How low can the lattice energy of rigid-ion AgLiF₂ be, over all crystal structures?

Ions are modelled as classical hard spheres with central point charges: Ag⁺ of radius 1.15 Å, Li⁺ of radius 0.75 Å and F⁻ of radius 1.35 Å. Two ions that don't overlap have the energy Z_i Z_j/r, with r in Å, so the unit is e²/(4πε₀ Å), about 14.4 eV. The radii only define a model, which needn't reproduce a real compound. Bound E₀, the infimum of the Ewald energy per formula unit over all periodic arrangements with the composition AgLiF₂, at any density and with any cell.

Bounds are rounded outwards (lower ones down, upper ones up), and the separate crystals' energies up. Gaps come from the printed bounds, as does the final percentage saved, which is rounded up.

Onsager spreads each charge over its ion's surface. By Newton's theorem no pair energy changes, and the total with the self-energies Z²/(2R) is a nonnegative field energy. So E₀ ≥ −(1/1.15 + 1/0.75 + 2/1.35)/2 ≈ −(0.8696 + 1.3333 + 1.4815)/2 ≥ −1.843. Shells of like sign may overlap, since that only lowers their repulsion. So the cations' shells can grow by δ if the anions' shrink by δ. The best δ solves 1/(1.15 + δ)² + 1/(0.75 + δ)² = 2/(1.35 − δ)², and δ = 0.23 gives E₀ ≥ −(1/1.38 + 1/0.98 + 2/1.12)/2 ≈ −(0.7246 + 1.0204 + 1.7857)/2 ≥ −1.766.

The contact distances are Ag–Ag 2.3, Ag–Li 1.9, Ag–F 2.5, Li–Li 1.5, Li–F 2.1, F–F 2.7, and the radius ratios are 0.85 and 0.56. Each structure type (or its antitype) below has its free parameters tuned within a range and is shrunk until ions touch. Only the nearest shells are listed.
type | F around Ag | F around Li | touching, to 0.5% | volume (Å³) | E, at most
α-NaFeO₂ (c/a = 5.18) | 6 at 2.50, 2 at 3.78 | 6 at 2.11, 6 at 3.81 | Ag–F, Li–F | 47.9 | −1.4942
γ-LiFeO₂ (c/a = 1.85) | 6 at 2.50–2.51, 8 at 4.11 | 2 at 2.10, 4 at 2.50 | Ag–F, Li–F | 57.3 | −1.4486
chalcopyrite (c/a = 1.5) | 4 at 2.50, 4 at 3.69 | 4 at 2.10, 4 at 3.93 | Ag–F, Li–F | 70.0 | −1.4354
The first is R-3m (hexagonal axes) with a = 3.176 and c/a = 5.177, Ag at (0, 0, 0), Li at (0, 0, 1/2), F at (0, 0, 0.23). Separate crystals, AgF (CsCl type, −0.70506) + LiF (rock salt type, −0.83217), give −1.5372, which is lower.
The α-NaFeO₂ type lies 0.2718 above the better smearing bound. No shells overlap in it, so all of that is field energy.

More generally, replace each pair energy by a smooth h_ij(r) that is no larger beyond contact. If the matrix of Fourier transforms ĥ_ij(k) is positive semidefinite, the sum of h over all pairs and self-pairs is a sum of squares over k, so E₀ ≥ −[h_AgAg(0) + h_LiLi(0) + 2h_FF(0)]/2. A semidefinite program takes h_ij as a Gaussian-smoothed pair energy plus a polynomial in r² times a Gaussian, and interval arithmetic verifies it. Its dual is the relaxed optimum, a set of neighbour shells (uncertified, and counted only above 0.02 neighbours) that no crystal need have. Gaps are relative to the best lattice energy found.
method | F touching Ag | F touching Li | h_AgAg(0), h_LiLi(0), h_FF(0) | lower bound | gap | seconds (per Gaussian width)
ionic radii | – | – | 0.870, 1.333, 0.741 | −1.843 | 20% | –
shifted radii | – | – | 0.725, 1.020, 0.893 | −1.766 | 15% | –
degree 3 | 7.25 | 9.65 | 0.6870, 0.9151, 0.8168 | −1.6179 | 5.2% | 1.5
degree 7 | 6.17 | 8.66 | 0.6504, 0.9164, 0.7972 | −1.5806 | 2.8% | 2.3
degree 15 | 6.22 | 8.45 | 0.6493, 0.9117, 0.7965 | −1.5770 | 2.6% | 5.8
degree 23 | 6.23 | 8.45 | 0.6493, 0.9117, 0.7964 | −1.5769 | 2.6% | 7.6
So −1.5769 ≤ E₀ ≤ −1.5372.

nearest shells | relaxed optimum | α-NaFeO₂ type
Ag around Ag | 8.45 at 4.83, 7.11 at 5.91 | 6 at 3.18, 6 at 5.50
Li around Ag | 7.08 at 3.05, 4.7 at 4.37 | 6 at 3.30, 6 at 4.58
F around Ag | 6.23 at 2.50, 17.5 at 4.57 | 6 at 2.50, 2 at 3.78
Li around Li | 5.38 at 2.54, 11.7 at 3.92 | 6 at 3.18, 6 at 5.50
F around Li | 8.45 at 2.10, 23.8 at 4.09 | 6 at 2.11, 6 at 3.81
F around F | 10.5 at 2.91, 11.5 at 4.26 | 3 at 2.78, 6 at 3.18
Without the hard cores between like charges, the gap grows by less than a hundredth of itself.

So forming AgLiF₂ from the separate crystals above can save at most 2.6% of their lattice energy.